Lowest level of a polyomino of 19 squares with repulsive, hard and free walls

· · A · · · ·
· · B C D · ·
· E F G H I ·
J K L M N O P
Q R S · · · ·

In the union of these 19 unit squares, a particle has the energy ∫|∇ψ|² + ∮αψ², so that ∂ψ/∂n + αψ = 0 on the boundary. Here α = 0 (free, or Neumann) along the right of D; α = ∞ (hard, ψ = 0) along the right of P and the top of P; and α = 3 on every other wall. Bound the lowest eigenvalue λ, in the continuum. Then bound the probabilities of some well-occupied squares.

Bounds, including those on probabilities, are rounded outwards (lower ones down, upper ones up). Gaps and the probabilities' ranges come from the printed bounds.

Along a straight run of squares, the energy per unit probability is at least the lowest level of an interval with the same length and end coefficients.

direction | runs | length | α at the ends | level ≥
along x | A | 1 | 3, 3 | 3.906
along x | BCD | 3 | 0, 3 | 0.222
along x | EFGHI | 5 | 3, 3 | 0.308
along x | JKLMNOP | 7 | 3, ∞ | 0.183
along x | QRS | 3 | 3, 3 | 0.741
along y | ABFLS | 5 | 3, 3 | 0.308
along y | CGM, DHN, EKR | 3 | 3, 3 | 0.741
along y | IO, JQ | 2 | 3, 3 | 1.421
along y | P | 1 | 3, ∞ | 6.030

No square's two runs are cheaper than L's, so slicing gives λ ≥ 0.491.

From above, try a piecewise bilinear ψ with these corner values:

 ·  ·  0  0  ·  ·  ·  ·
 ·  ·  2  5  5  4  ·  ·
 ·  1  7 17 17  8  1  ·
 0  5 15 19 17 10  0  0
 2  8 12  7  5  3  1  0
 1  2  3  1  ·  ·  ·  ·

Summed over A to S, ∫|∇ψ|² = (96 + 736 + 864 + 598 + 616 + 480 + 16 + 394 + 444 + 220 + 330 + 420 + 888 + 688 + 334 + 4 + 172 + 384 + 420)/6 = 4052/3 and ∫ψ² = (156 + 2518 + 4788 + 2884 + 2068 + 7800 + 11032 + 6280 + 1032 + 616 + 3756 + 6510 + 5628 + 3094 + 592 + 4 + 460 + 1596 + 1398)/36 = 15553/9. The integral of ψ² is 698/3 where α = 3. So λ ≤ 18438/15553 ≤ 1.186.

Hersch's method gives each shared edge its own number p, and adds p∫ψ² over that edge to the energy on one side and −p∫ψ² on the other, which changes nothing in total. Each square then separates into intervals with these Robin coefficients at their ends (α at walls), and λ is at least the lowest square's level. The table gives each interval's two coefficients and its ground state, with rounded constants and coordinates measured within the square, and adds up the exact levels, each rounded down.

square | x ends: ground state | y ends: ground state | level ≥
A | (3, 3): sin(1.98x + 0.58) | (−1.73, 3): sinh(1.70(1−y) + 0.64) | 3.906 − 2.884 = 1.022
B | (3, −0.2): sin(1.05x + 0.34) | (−0.67, 1.73): sinh(0.271(1−y) + 0.16) | 1.094 − 0.074 = 1.020
C | (0.2, 0.14): cos(0.574x − 0.34) | (−0.42, 3): sin(0.833(1−y) + 0.27) | 0.329 + 0.693 = 1.022
D | (−0.14, 0): cosh(0.383(1−x)) | (−0.16, 3): sin(1.08(1−y) + 0.35) | −0.147 + 1.162 = 1.015
E | (3, −0.74): sin(0.151x + 0.050) | (−0.25, 3): sin(1.00(1−y) + 0.32) | 0.022 + 1.007 = 1.029
F | (0.74, −0.17): cos(0.610x − 0.88) | (0.09, 0.67): cos(0.805y − 0.11) | 0.371 + 0.648 = 1.019
G | (0.17, 0.18): cos(0.583x − 0.28) | (0.3, 0.42): cos(0.822y − 0.35) | 0.340 + 0.675 = 1.015
H | (−0.18, 1.08): cos(0.734x + 0.24) | (0.35, 0.16): cos(0.694y − 0.47) | 0.538 + 0.481 = 1.019
I | (−1.08, 3): sinh(0.906(1−x) + 0.31) | (0.3, 3): sin(1.36(1−y) + 0.43) | −0.822 + 1.853 = 1.031
J | (3, −1.1): sinh(0.936x + 0.32) | (0.33, 3): sin(1.38(1−y) + 0.43) | −0.876 + 1.893 = 1.017
K | (1.1, −0.3): sin(0.608x + 0.50) | (0.45, 0.25): cos(0.808y − 0.51) | 0.369 + 0.653 = 1.022
L | (0.3, 0.12): cos(0.631x − 0.44) | (0.99, −0.09): cos(0.786y − 0.90) | 0.398 + 0.617 = 1.015
M | (−0.12, 0.26): cos(0.322x + 0.36) | (3, −0.3): sin(0.958y + 0.31) | 0.103 + 0.918 = 1.021
N | (−0.26, 0.65): cos(0.442x + 0.53) | (3, −0.35): sin(0.909y + 0.29) | 0.195 + 0.826 = 1.021
O | (−0.65, 2.29): sin(0.313(1−x) + 0.14) | (3, −0.3): sin(0.958y + 0.31) | 0.097 + 0.918 = 1.015
P | (−2.29, ∞): sinh(2.24(1−x)) | (3, ∞): sin(2.46(1−y)) | −5.011 + 6.030 = 1.019
Q | (3, −0.68): sin(0.396x + 0.13) | (3, −0.33): sin(0.929y + 0.30) | 0.157 + 0.863 = 1.020
R | (0.68, −0.12): cos(0.634x − 0.82) | (3, −0.45): sin(0.797y + 0.26) | 0.401 + 0.635 = 1.036
S | (0.12, 3): sin(1.27(1−x) + 0.40) | (3, −0.99): sinh(0.764y + 0.26) | 1.602 − 0.584 = 1.018

Hence λ ≥ 1.015, set by D, G, L and O. Subdividing tightens this. Each row below uses the optimal p on its grid for the lower bound, and Rayleigh–Ritz with piecewise biquadratic functions for the upper one. Graded parts grow as 1:3:5:… from both ends.

parts per side | numbers p | functions | lower | upper | gap/upper | time
1 | 26 | 96 | 1.020 | 1.070 | 4.7% | 9 ms
2 equal | 128 | 344 | 1.042 | 1.064 | 2.1% | 20 ms
4 graded | 560 | 1296 | 1.0530 | 1.0602 | 0.68% | 60 ms
8 graded | 2336 | 5024 | 1.0571 | 1.0594 | 0.22% | 0.2 s
16 graded | 9536 | 19776 | 1.05842 | 1.05917 | 0.071% | 1.2 s

Add a potential ±v where the ground state has probability P. As a trial state it gives λ(±v) ≤ λ ± vP, so with λ ≤ 1.05917, Hersch's lower bounds on λ(+v) and λ(−v) confine P.

place | v | λ(+v) ≥ | λ(−v) ≥ | proved range of P | best trial state
G | 0.2 | 1.09150 | 1.02272 | 16.1% to 18.3% | 17.2%
F | 0.2 | 1.08171 | 1.03274 | 11.2% to 13.3% | 12.3%
H | 0.2 | 1.07912 | 1.03480 | 9.9% to 12.2% | 11.0%
L | 0.2 | 1.07741 | 1.03688 | 9.1% to 11.2% | 10.1%